A sum of squares for a compass model in a field on an infinite decorated chain of three sites per cell

Each site has a spin ½ with Pauli matrices X, Y, Z, and a string is a product of these. H is the sum of h over all shifts of the site numbers by multiples of 3. Enclose the ground-state energy per cell, e₀, for
  (a) h = 2Z₁Z₂ + 2X₁X₄ + 2X₂X₃ − 2Z₁ − Z₂ − Z₃
  (b) h = −3Z₁Z₂ − 4X₁X₄ − X₂X₃ − Y₁ − Y₂ − Y₃
  (c) h = 2Z₁Z₂ + 2X₁X₄ + 2X₂X₃ − X₁ − X₂ − X₃

Bounds are rounded outwards (lower ones down, upper ones up). Unless stated otherwise, percentages come from the rounded numbers as printed.

(a) Giving each term its own lowest eigenvalue, e₀ ≥ −10. The aim is to write the energy as a constant plus squares A†A, whose means cannot be negative. H is unchanged by shifts. Average the ground state over them, and write ≃ between operators that then have equal means. In A†A, two strings with real coefficients leave a cross term only if they commute, and a relative factor i reverses that. Take
  A₁ = 3 + 4X₂X₃ + 2iX₂Y₃ − iY₁Z₂X₄
    A₁†A₁ = 30 + 24X₂X₃ − 16Z₃ − 8Y₁Y₂X₃X₄
  A₂ = 2 − 4Z₁ − 2Z₂ − iY₂X₃ − 2iY₁X₄
    A₂†A₂ = 29 − 16Z₁ − 8Z₂ + 16Z₁Z₂ + 16X₁X₄ + 4X₂X₃ + 4Y₁Y₂X₃X₄
Let W = A₁†A₁ + 2A₂†A₂, and compare it with the energy term by term:
operator | coefficient in W | in 16h
Z₁Z₂ | 2·16 = 32 | 32
X₁X₄ | 2·16 = 32 | 32
X₂X₃ | 24 + 2·4 = 32 | 32
Z₁ | 2·(−16) = −32 | −32
Z₂ | 2·(−8) = −16 | −16
Z₃ | −16 | −16
Y₁Y₂X₃X₄ | −8 + 2·4 = 0 | 0
1 | 30 + 2·29 = 88 | 0
So 16h ≃ W − 88. As ⟨W⟩ ≥ 0, e₀ ≥ −11/2 = −5.5.

For an upper bound, take the state (unnormalized, with Z = 1 on ↑), repeated every three sites:
  2|↑↑↓⟩ − 5|↑↓↑⟩ on sites 1, 2 and 3, with ⟨X₁⟩ = 0, ⟨Z₁⟩ = 1, ⟨Z₂⟩ = ⟨Z₁Z₂⟩ = −21/29, ⟨Z₃⟩ = 21/29, ⟨X₂X₃⟩ = −20/29
A term's mean is the product of its parts' means in the blocks. This gives ⟨h⟩ = 2·(−21/29) + 2·(−20/29) − 2 + 21/29 − 21/29 = −140/29 ≤ −4.8275.

Hence −5.5 ≤ e₀ ≤ −4.8275, a gap of 14% of the trial energy's depth below the spectrum's mean (at 0). A ring of 12 sites gives −5.209 (uncertified). Of the unrounded lower bound's slack in that ring, in shares rounded to add up, the squares in turn hold 16%, 84%.

(b) Term by term, e₀ ≥ −11. Average as before. Take
  A₁ = 8 − 10X₁X₄ + 2iZ₁X₂ + 3iX₁Z₄ − iZ₁Y₂X₃ − 4iX₁Y₄Z₅
    A₁†A₁ = 194 − 160X₁X₄ − 40Y₁X₂X₄ − 60Y₄ + 20Y₁Y₂X₃X₄ − 80Z₄Z₅ ≃ 194 − 160X₁X₄ − 40Y₁X₂X₄ − 60Y₁ + 20Y₁Y₂X₃X₄ − 80Z₁Z₂
  A₂ = 10 − 10Z₁Z₂ − 7X₁X₄ − 6iZ₁X₂ + 3iZ₁Y₂X₃
    A₂†A₂ = 294 − 200Z₁Z₂ − 140X₁X₄ − 120Y₂ − 60X₂X₃ + 84Y₁X₂X₄ − 42Y₁Y₂X₃X₄
  A₃ = 2 − X₂X₃ − 2Y₃
    A₃² = 9 − 4X₂X₃ − 8Y₃
Let W = 2A₁†A₁ + A₂†A₂ + 15A₃²:
operator | in W | in 120h
Z₁Z₂ | 2·(−80) − 200 = −360 | −360
X₁X₄ | 2·(−160) − 140 = −460 | −480
X₂X₃ | −60 + 15·(−4) = −120 | −120
Y₁ | 2·(−60) = −120 | −120
Y₂ | −120 | −120
Y₃ | 15·(−8) = −120 | −120
Y₁X₂X₄ | 2·(−40) + 84 = 4 | 0
Y₁Y₂X₃X₄ | 2·20 − 42 = −2 | 0
1 | 2·194 + 294 + 15·9 = 817 | 0
So 120h ≃ W − 817 − 20X₁X₄ − 4Y₁X₂X₄ + 2Y₁Y₂X₃X₄. As ⟨W⟩ ≥ 0 and no string's mean exceeds 1 in size, e₀ ≥ (−817 − 20 − 4 − 2)/120 = −7.025.

For an upper bound, start from the uniform mixture with Y₂ = Y₃ = X₁X₄ = 1, repeated every three sites. With c = cos θ and s = sin θ, U = exp(iθG/2) has U†PU = cP + i·sPG if P anticommutes with G. Apply U, with all its repeats, in turn for
  G = Z₁X₂, c₁ = 24/25, s₁ = −7/25
  G = Z₂X₃, c₂ = 15/17, s₂ = 8/17
Only products of the fixed strings have nonzero means in the starting state, so ⟨Z₁Z₂⟩ = −s₁ = 7/25, ⟨X₁X₄⟩ = c₁² = 576/625, ⟨X₂X₃⟩ = c₁s₂ = 192/425, ⟨Y₁⟩ = 0, ⟨Y₂⟩ = c₁c₂ = 72/85, ⟨Y₃⟩ = c₂ = 15/17. This gives ⟨h⟩ = −3·(7/25) − 4·(576/625) − 192/425 − 72/85 − 15/17 ≤ −6.7075.

Hence −7.025 ≤ e₀ ≤ −6.7075, a gap of 4.7% of the trial energy's depth below the spectrum's mean (at 0). A ring of 12 sites gives −6.793. The squares hold 45%, 22%, 7%, and the leftover terms 26%.

(c) Term by term, e₀ ≥ −9. Average as before. Take
  A₁ = 1 + X₂X₃ − X₂ − X₃
    A₁² = 4 + 4X₂X₃ − 4X₂ − 4X₃
  A₂ = 4 + 4X₁X₄ + Z₄Z₅ − X₄ − 2iY₁Z₂X₄
    A₂†A₂ = 38 + 32X₁X₄ + 8Z₄Z₅ − 8X₄ − 8X₁ + 16Z₁Z₂ + 4Y₁Z₂Y₄Z₅ ≃ 38 + 32X₁X₄ + 24Z₁Z₂ − 16X₁ + 4Y₁Z₂Y₄Z₅
  A₃ = 2 + 5Z₁Z₂ + 4iZ₁Y₂X₃ + iX₁Y₄Z₅
    A₃†A₃ = 46 + 20Z₁Z₂ + 40X₂X₃ − 10Y₁Z₂Y₄Z₅
Let W = 20A₁² + 5A₂†A₂ + 2A₃†A₃:
operator | in W | in 80h
Z₁Z₂ | 5·24 + 2·20 = 160 | 160
X₁X₄ | 5·32 = 160 | 160
X₂X₃ | 20·4 + 2·40 = 160 | 160
X₁ | 5·(−16) = −80 | −80
X₂ | 20·(−4) = −80 | −80
X₃ | 20·(−4) = −80 | −80
Y₁Z₂Y₄Z₅ | 5·4 + 2·(−10) = 0 | 0
1 | 20·4 + 5·38 + 2·46 = 362 | 0
So 80h ≃ W − 362. Thus e₀ ≥ −4.525.

For an upper bound, start from the uniform mixture with X₂ = 1, X₂X₃ = X₁X₄ = −1, repeated every three sites. Apply U, with all its repeats, for
  G = Z₁Y₂, c₁ = 24/25, s₁ = −7/25
Then ⟨Z₁Z₂⟩ = s₁ = −7/25, ⟨X₁X₄⟩ = −c₁² = −576/625, ⟨X₂X₃⟩ = −c₁ = −24/25, ⟨X₁⟩ = 0, ⟨X₂⟩ = c₁ = 24/25, ⟨X₃⟩ = −1. This gives ⟨h⟩ = 2·(−7/25) + 2·(−576/625) + 2·(−24/25) − 24/25 + 1 = −4.2832.

Hence −4.525 ≤ e₀ ≤ −4.2832, a gap of 5.6% of the trial energy's depth below the spectrum's mean (at 0). A ring of 12 sites gives −4.419. The squares hold 0%, 76%, 24%.